A ring of 26 squares around 1/4 of a flux quantum

· · · · · A ·
· · B C D E F
· · G H I J K
· L M ○ N O P
· Q R S T U ·
V W X Y Z · ·

A flux f = 1/4 threads the hole ○, and the lettered unit squares are field-free, with Neumann walls. Bound the lowest eigenvalue λ₁ of the continuum magnetic Laplacian.

Bounds, including those on the difference between two levels, are rounded outwards (lower ones down, upper ones up). Gaps and that difference come from the printed bounds.

For an upper bound, let ψ have constant modulus, and let its phase change only across the strips from the hole to the outside: CH, LM and SY of length 2; NOP of length 3. They add like resistors, to Σ1/length = 11/6, so λ₁ ≤ (π/2)²/(26×11/6) ≤ 0.0518.

From below, split ψ into its means on the squares and a remainder, which costs at least π². That gives 1/λ₁ ≤ 1/a + 1/π², where a is the lowest level of the squares' graph Laplacian, with the phase π/2 on RS and XY. Less 0.0168, that matrix has these Gaussian pivots:

square | neighbours | diagonal | pivot
A | E | 0.9832 | 0.983
B | C G | 1.9832 | 1.983
C | B D H | 2.9832 | 2.479
D | C E I | 2.9832 | 2.580
E | A D F J | 3.9832 | 2.578
F | E K | 1.9832 | 1.595
G | B H M | 2.9832 | 2.357
H | C G I | 2.9832 | 1.851
I | D H J N | 3.9832 | 2.696
J | E I K O | 3.9832 | 2.914
K | F J P | 2.9832 | 1.765
L | M Q | 1.9832 | 1.983
M | G L R | 2.9832 | 1.820
N | I O T | 2.9832 | 2.479
O | J N P U | 3.9832 | 2.903
P | K O | 1.9832 | 0.789
Q | L R W | 2.9832 | 2.333
R | M Q S X | 3.9832 | 2.698
S | R T Y | 2.9832 | 2.613
T | N S U Z | 3.9832 | 2.995
U | O T | 1.9832 | 0.754
V | W | 0.9832 | 0.983
W | Q V X | 2.9832 | 1.396
X | R W Y | 2.9832 | 1.419
Y | S X Z | 2.9832 | 1.371
Z | T Y | 1.9832 | 0.0020

All 26 are positive, so a > 0.0168 and λ₁ ≥ 0.0167. On Crouzeix–Raviart triangles of diameter h:

h | edges | Liu's bound | linear Ritz | gap/Ritz | time
1 | 171 | 0.0183 | 0.0235 | 22% | 20 ms
1/2 | 654 | 0.0196 | 0.0218 | 10% | 40 ms
1/4 | 2556 | 0.02027 | 0.02111 | 4.0% | 70 ms
1/8 | 10104 | 0.02052 | 0.02085 | 1.6% | 0.3 s

Given Liu's bound on a higher level, Lehmann–Goerisch with quartic elements encloses two.

f | graph bound | given | λ₁ | λ₂ | strips' bound
1/10 | 0.00276 | λ₃ ≥ 0.455 | 0.003400 to 0.003401 | 0.1844 to 0.1845 | 3π²/3575 ≤ 0.00829
1/5 | 0.0108 | λ₃ ≥ 0.468 | 0.01339 to 0.01340 | 0.1659 to 0.1660 | 12π²/3575 ≤ 0.0332
1/4 | 0.0167 | λ₃ ≥ 0.476 | 0.02068 to 0.02069 | 0.1538 to 0.1539 | 3π²/572 ≤ 0.0518
3/10 | 0.0238 | λ₃ ≥ 0.484 | 0.02930 to 0.02931 | 0.1405 to 0.1406 | 27π²/3575 ≤ 0.0746
2/5 | 0.0400 | λ₃ ≥ 0.498 | 0.04933 to 0.04934 | 0.1135 to 0.1136 | 48π²/3575 ≤ 0.133
9/20 | 0.0477 | λ₃ ≥ 0.503 | 0.05896 to 0.05897 | 0.1019 to 0.1020 | 243π²/14300 ≤ 0.168
1/2 | 0.0515 | λ₃ ≥ 0.504 | 0.06375 to 0.06376 | 0.09654 to 0.09655 | 3π²/143 ≤ 0.208

At f = 1/2 they avoid crossing by 0.0327 to 0.0328, and the lower quartic state has these probabilities, in percent and uncertified:

  ·   ·   ·   ·   · 7.8   ·
  ·   · 2.3 3.5 5.4 7.1 7.9
  ·   · 1.1 2.9 5.2 6.7 7.6
  · 0.2 0.1   ○ 5.0 6.3 7.3
  · 0.7 0.9 2.3 4.2 5.5   ·
1.2 1.2 1.5 2.5 3.6   ·   ·